Testing 13 moments of two boson modes

The a are boson annihilation operators. Does any state have these means?
  (a) ⟨a₁²⟩ = −0.1, ⟨a₁³⟩ = 0, ⟨a₁a₂⟩ = 0.05, ⟨a₁†a₁⟩ = 0.65, ⟨a₂†a₁⟩ = 0.9, ⟨a₂†a₂⟩ = 1.25, ⟨a₁†a₁²⟩ = 0, ⟨a₁†a₁³⟩ = 0, ⟨a₂†a₁²⟩ = 0, ⟨a₁†²a₁²⟩ = 0.2, ⟨a₁†a₁²a₂⟩ = 0.2, ⟨a₁†a₂†a₁²⟩ = 0.3, ⟨a₁†a₂†a₁a₂⟩ = 0.45
  (b) ⟨a₁²⟩ = −0.32, ⟨a₁³⟩ = −0.2, ⟨a₁a₂⟩ = 0, ⟨a₁†a₁⟩ = 0.12, ⟨a₂†a₁⟩ = −0.02, ⟨a₂†a₂⟩ = 0.2, ⟨a₁†a₁²⟩ = −0.16, ⟨a₁†a₁³⟩ = 0, ⟨a₂†a₁²⟩ = −0.08, ⟨a₁†²a₁²⟩ = 0.36, ⟨a₁†a₁²a₂⟩ = −0.1, ⟨a₁†a₂†a₁²⟩ = 0, ⟨a₁†a₂†a₁a₂⟩ = 0.2
  (c) ⟨a₁²⟩ = −0.3, ⟨a₁³⟩ = −0.1, ⟨a₁a₂⟩ = 0.15, ⟨a₁†a₁⟩ = 0.25, ⟨a₂†a₁⟩ = −0.5, ⟨a₂†a₂⟩ = 0.85, ⟨a₁†a₁²⟩ = −0.2, ⟨a₁†a₁³⟩ = 0, ⟨a₂†a₁²⟩ = 0, ⟨a₁†²a₁²⟩ = 0.2, ⟨a₁†a₁²a₂⟩ = 0.1, ⟨a₁†a₂†a₁²⟩ = −0.1, ⟨a₁†a₂†a₁a₂⟩ = 0.05
  (d) ⟨a₁²⟩ = 0.16, ⟨a₁³⟩ = 0, ⟨a₁a₂⟩ = 0.32, ⟨a₁†a₁⟩ = 0.8, ⟨a₂†a₁⟩ = 0.64, ⟨a₂†a₂⟩ = 0.84, ⟨a₁†a₁²⟩ = 0, ⟨a₁†a₁³⟩ = 0, ⟨a₂†a₁²⟩ = −0.08, ⟨a₁†²a₁²⟩ = 0.16, ⟨a₁†a₁²a₂⟩ = 0, ⟨a₁†a₂†a₁²⟩ = 0.32, ⟨a₁†a₂†a₁a₂⟩ = 0.64

(a) For A = x₁·a₁ + x₂·a₁†² + x₃·a₁†a₁ + x₄·a₁†a₂ with real x, every state has ⟨A†A⟩ = xᵀMx ≥ 0. Here Mᵢⱼ is the real part of ⟨Oᵢ†Oⱼ⟩, for the operators O in A. The given means are real, so the adjoint of each operator has the same mean:
  M₁₁ = ⟨a₁†a₁⟩; M₁₂ = ⟨a₁³⟩; M₁₃ = ⟨a₁†a₁²⟩; M₁₄ = ⟨a₂†a₁²⟩
  M₂₂ = 2 + 4⟨a₁†a₁⟩ + ⟨a₁†²a₁²⟩; M₂₃ = 2⟨a₁²⟩ + ⟨a₁†a₁³⟩; M₂₄ = 2⟨a₁a₂⟩ + ⟨a₁†a₁²a₂⟩
  M₃₃ = ⟨a₁†a₁⟩ + ⟨a₁†²a₁²⟩; M₃₄ = ⟨a₂†a₁⟩ + ⟨a₁†a₂†a₁²⟩
  M₄₄ = ⟨a₂†a₂⟩ + ⟨a₁†a₂†a₁a₂⟩
With the given numbers, M = [[0.65, 0, 0, 0], [0, 4.8, −0.2, 0.3], [0, −0.2, 0.85, 1.2], [0, 0.3, 1.2, 1.7]]. No principal 2 × 2 minor is negative. Completing squares,
  20xᵀMx = 13x₁² + (1/17)(−4x₂ + 17x₃ + 24x₄)² + (2/17)(99x₂ + x₄)² − 1058x₂².

The squared forms are independent, so a negative coefficient makes xᵀMx negative for some x, and no state has these means. For example, A = −5a₁†a₂ + 7a₁†a₁ + a₁†² demands 2 − 20⟨a₁a₂⟩ − 70⟨a₂†a₁⟩ + 28⟨a₁²⟩ + 53⟨a₁†a₁⟩ + 25⟨a₂†a₂⟩ + 25⟨a₁†a₂†a₁a₂⟩ − 10⟨a₁†a₁²a₂⟩ − 70⟨a₁†a₂†a₁²⟩ + 14⟨a₁†a₁³⟩ + 50⟨a₁†²a₁²⟩ ≥ 0, but 2 − 20·0.05 − 70·0.9 + 28·(−0.1) + 53·0.65 + 25·1.25 + 25·0.45 − 10·0.2 − 70·0.3 + 50·0.2 = −0.85.

(b) With the given numbers, M = [[0.12, −0.2, −0.16, −0.08], [−0.2, 2.84, −0.64, −0.1], [−0.16, −0.64, 0.48, −0.02], [−0.08, −0.1, −0.02, 0.4]]. Completing squares,
  50xᵀMx = (2/3)(3x₁ − 5x₂ − 4x₃ − 2x₄)² + (1/120)(−136x₂ + 40x₃ − 19x₄)² + (1/22920)(−1328x₂ + 573x₄)² − (60592/573)x₂².

No state has these means: A = 3a₁ + a₁†a₂ + 2a₁†a₁ + a₁†² demands 2 + 4⟨a₁a₂⟩ + 4⟨a₂†a₁⟩ + 8⟨a₁²⟩ + 17⟨a₁†a₁⟩ + ⟨a₂†a₂⟩ + 6⟨a₂†a₁²⟩ + 6⟨a₁³⟩ + 12⟨a₁†a₁²⟩ + ⟨a₁†a₂†a₁a₂⟩ + 2⟨a₁†a₁²a₂⟩ + 4⟨a₁†a₂†a₁²⟩ + 4⟨a₁†a₁³⟩ + 5⟨a₁†²a₁²⟩ ≥ 0, but 2 + 4·(−0.02) + 8·(−0.32) + 17·0.12 + 0.2 + 6·(−0.08) + 6·(−0.2) + 12·(−0.16) + 0.2 + 2·(−0.1) + 5·0.36 = −0.2.

(c) With the given numbers, M = [[0.25, −0.1, −0.2, 0], [−0.1, 3.2, −0.6, 0.4], [−0.2, −0.6, 0.45, −0.6], [0, 0.4, −0.6, 0.9]]. Completing squares,
  20xᵀMx = (1/5)(5x₁ − 2x₂ − 4x₃)² + (2/9)(4x₂ − 6x₃ + 9x₄)² + (4/30195)(671x₂ − 93x₃)² − (2245/671)x₃².

No state has these means: A = a₁ + a₁†a₂ + 2a₁†a₁ demands 4⟨a₂†a₁⟩ + 5⟨a₁†a₁⟩ + ⟨a₂†a₂⟩ + 2⟨a₂†a₁²⟩ + 4⟨a₁†a₁²⟩ + ⟨a₁†a₂†a₁a₂⟩ + 4⟨a₁†a₂†a₁²⟩ + 4⟨a₁†²a₁²⟩ ≥ 0, but 4·(−0.5) + 5·0.25 + 0.85 + 4·(−0.2) + 0.05 + 4·(−0.1) + 4·0.2 = −0.25.

(d) With the given numbers, M = [[0.8, 0, 0, −0.08], [0, 5.36, 0.32, 0.64], [0, 0.32, 0.96, 0.96], [−0.08, 0.64, 0.96, 1.48]]. Completing squares,
  25xᵀMx = (1/5)(10x₁ − x₄)² + (8/3)(x₂ + 3x₃ + 3x₄)² + (1/5)(5x₂ + 8x₄)² + (379/3)x₂².

No square has a negative coefficient, which proves nothing by itself. But the means are those of (2 − a₂† + 4a₁†a₂† + a₁†² + a₂†²)|0⟩, of squared norm 25.